A two-electron quantum dot, between two solvable couplings

Two electrons in ℝ² have H = ½(p₁² + p₂² + r₁² + r₂²) + V in oscillator units, with V = 1/r at distance r. In effective atomic units that is ω = 1. E is the lowest level with relative angular momentum 4 (a singlet) and an unexcited centre of mass.

Bounds are rounded outwards (lower ones down, upper ones up), and λ's fraction of the way between the solvable couplings is rounded down. Relative errors come from the printed numbers.

Write the state as f(r) times the free r⁴ exp(−r²/4). On f, H = 6 + K + V, and means ⟨…⟩ have the weight r⁹ exp(−r²/2). Here Krᵏ = k rᵏ − k(k + 8) rᵏ⁻². With V = λ/r and ε = E − 6, f = Σcₖrᵏ needs k(k + 8)cₖ = λcₖ₋₁ + (k − 2 − ε)cₖ₋₂, with c₀ = 1.

At λ = 0, f = 1 has ε = 0.

To end at degree 1 the series needs ε = 1, and then c₁ = (1/9)λ and c₂ = −1/20 + (1/180)λ². The largest zero of c₂, λ² = 9, λ ≈ 3.000000, gives the nodeless ground state f ≈ 1 + 0.3333r.

ε(λ) is concave, being a minimum of linear functions, and λ = 1 lies at least 0.33333 of the way from 0 to 3.000000, so ε ≥ 0.33333 ≥ 0.3333. The two exact states, used as trial states, give the tangents 1 × 0.342703 ≤ 0.3428 and 1 − 2 × 0.324446 ≤ 0.3512, whose slopes are their means of 1/r. The chord can be rescaled. Give the first problem 0.68 of the relative kinetic energy and 0.624 of the trap, and the second the rest. They use 3.000000(0.32³ × 0.376)^¼ ≈ 0.9995 of λ, so ε ≥ 5√(0.68 × 0.624) + 6√(0.32 × 0.376) − 5 ≥ 0.3382.

At λ = 1 itself, take ε = 0.111, the best from a scan, and stop at degree 1, working with exact coefficients and rounding only for display:
f ≈ 1 + (1/9)r
(K + V − 0.111)f ≈ 0.0001111 + 0.09878r.
Both are positive, so Barta gives ε ≥ 0.111.

⟨Krᵏ⟩ = 0 and ⟨r⟩ = μ = (315/128)√(π/2) ≈ 3.084328 give ⟨r²⟩ = 10. So Barta's unrounded f has ⟨f²⟩ ≈ 1.8089, mean 0.111 + 0.229186 and variance 0.00145. The second level is 2 at λ = 0, and it rises with λ, so Temple subtracts 0.00145/(2 − 0.340186).

Against the estimate ε ≈ 0.33946905 from 14 powers:
method | ε | relative error
chord | ≥ 0.3333 | 1.8%
rescaled chord | ≥ 0.3382 | 0.37%
series of degree 1 | ≥ 0.111 | 67%
Temple | ≥ 0.33931 | 0.047%
better tangent | ≤ 0.3428 | 0.98%
mean of Barta's f | ≤ 0.34019 | 0.21%
Hence 6.33931 ≤ E ≤ 6.34019.